Moment bounds for ions of spin 1 and 3/2 joined by a ligand at 80°

The cluster has seven orbitals and nine electrons, with model parameters in eV:
- ion A: orbitals d₁ and d₂ at ε = −2.8; U = 4, J = 0.6
- ligand L: orbitals x and y at ε = −8; U = 4, J = 0.8
- ion B: orbitals d₁, d₂ and d₃ at ε = −5.6; U = 4, J = 0.6
Each atom has Σ εᵢnᵢ + U Σ nᵢ↑nᵢ↓, plus Kanamori's (U − 5J/2)nᵢnⱼ − 2J Sᵢ·Sⱼ + J(c†ᵢ↑c†ᵢ↓cⱼ↓cⱼ↑ + h.c.) for each pair of its orbitals. The hopping −t Σσ (c†ᵢσ cⱼσ + h.c.) has t = 0.77 for A(d₁)–L(x); t = −0.77 for B(d₁)–L(x); t = 0.92 for A(d₁)–L(y) and B(d₁)–L(y).

E(S) is this finite model's lowest energy with total spin S, measured from −29.6 eV, the rounded minimum without hopping. Do high-degree operators on single atoms or bilinears between atoms give the better lower bound?

Bounds are rounded outwards (lower ones down, upper ones up). Gaps and percentages come from the printed numbers, and those marked ≤ are rounded up.

Writing n(s) for n electrons with spin s, the interacting atoms have these lowest energies at and near their fillings:
- A: 1(1/2) at −2.8; 2(0) at −2.2; 2(1) at −3.4; 3(1/2) at 0.6
- L: 2(0) at −12.8; 2(1) at −14.4; 3(1/2) at −16; 4(0) at −16
- B: 2(0) at −7.8; 2(1) at −9; 3(1/2) at −8.4; 3(3/2) at −10.2; 4(0) at −5; 4(1) at −6.2

Without hopping, a lowest state has 2(1) on A, 4(0) on L and 3(3/2) on B, at −3.4 − 16 − 10.2. With it, numerical eigenvectors give E(1/2) ≤ −0.65630, E(3/2) ≤ −0.65641 and E(5/2) ≤ −0.65659. For certified lower bounds we minimize ⟨H⟩ over symmetric moments that make ⟨X†Y⟩ positive semidefinite for X and Y in one list for the whole cluster, in a state annihilated by Σnᵢ − 9, by the total Sᶻ − S and S⁺, and by operators that lead to an impossible sector. The list always has 1, c, c† and the bilinears within each atom.

One route adds the bilinears between atoms, which gives the D, Q and G conditions. The other makes each interacting atom's density matrix positive, and adds the spin-½ parts of its cubic operators c†cc and quintic ones c†c†ccc, with adjoints, in which just one orbital, a hopping one, appears an odd number of times. For example, with A's orbitals numbered in order, the commutator of c₁↑ with that atom's energy is −2.8c₁↑ + 4n₁↓c₁↑ + 2.2n₂↑c₁↑ + 2.8n₂↓c₁↑ − 0.6S⁻₂c₁↓ + 0.6c†₁↓c₂↓c₂↑. Spin dressing adds Sᶻc↑ + S⁻c↓, with an ion's spin and another atom's hopping electron.

constraints | moments for each S | seconds | E(1/2) ≥ | E(3/2) ≥ | E(5/2) ≥ | gap/|E(3/2)|
atomic density matrices | 211, 211, 211 | 0.7 | −0.820 | −0.767 | −0.6632 | 17%
those + cubic | 451, 451, 451 | 2.1 | −0.6970 | −0.6847 | −0.65660 | 4.3%
those + cubic + quintic | 1335, 1335, 1335 | 22 | −0.6935 | −0.6832 | −0.65660 | 4.1%
DQG | 359, 359, 359 | 0.9 | −0.65687 | −0.65645 | −0.65660 | ≤0.01%
DQG + atomic density matrices | 409, 409, 409 | 2.0 | −0.65684 | −0.65645 | −0.65660 | ≤0.01%
both routes | 1453, 1453, 1453 | 32 | −0.65671 | −0.65643 | −0.65660 | ≤0.01%
both + spin dressing | 1807, 1807, 1807 | 57 | −0.65641 | −0.65643 | −0.65660 | ≤0.01%

For the quartet, which hopping takes down to −0.656 eV, DQG ends within 0.04 meV, while the atomic route leaves 26.79 meV. These are some uncertified optimal moments for S = 3/2, each rounded on its own, where a hop is Σσ (c†c + h.c.).

mean of | first row | with cubic | DQG | last row | trial state, symmetrized
electrons in A(d₁) | 1.000 | 1.038 | 1.068 | 1.068 | 1.068
electrons in A(d₂) | 1.142 | 1.048 | 1.000 | 1.000 | 1.000
electrons in L(x) | 1.954 | 1.939 | 1.945 | 1.945 | 1.945
electrons in L(y) | 1.857 | 1.907 | 1.919 | 1.919 | 1.919
electrons in B(d₁) | 1.000 | 1.061 | 1.068 | 1.068 | 1.068
electrons in B(d₂) | 1.024 | 1.003 | 1.000 | 1.000 | 1.000
spin squared on A | 1.822 | 1.890 | 1.915 | 1.915 | 1.915
spin squared on B | 3.664 | 3.631 | 3.630 | 3.631 | 3.631
hop A(d₁)–L(x) | 0.237 | 0.341 | 0.318 | 0.318 | 0.318
hop A(d₁)–L(y) | 0.634 | 0.439 | 0.391 | 0.391 | 0.391
hop L(x)–B(d₁) | −0.233 | −0.325 | −0.318 | −0.318 | −0.318
hop L(y)–B(d₁) | 0.630 | 0.419 | 0.391 | 0.391 | 0.391
spin product of A and B | −0.899 | −0.919 | −0.944 | −0.944 | −0.944

Scaling every hopping changes the comparison as follows, leaving out S = 5/2 (within 1 meV throughout).

S | factor | E(S) ≤ | with cubic | gap | DQG | gap
1/2 | 0.25 | −0.044677 | −0.04488 | 0.45% | −0.044681 | ≤0.01%
1/2 | 0.5 | −0.17530 | −0.1784 | 1.8% | −0.17536 | 0.034%
1/2 | 2 | −2.1995 | −2.513 | 14% | −2.2042 | 0.21%
1/2 | 4 | −9.1349 | −9.271 | 1.5% | −9.1635 | 0.31%
3/2 | 0.25 | −0.044678 | −0.04484 | 0.36% | −0.044680 | ≤0.01%
3/2 | 0.5 | −0.17532 | −0.1777 | 1.4% | −0.17533 | ≤0.01%
3/2 | 2 | −2.19799 | −2.426 | 10% | −2.19857 | 0.026%
3/2 | 4 | −8.02249 | −8.177 | 1.9% | −8.02345 | 0.012%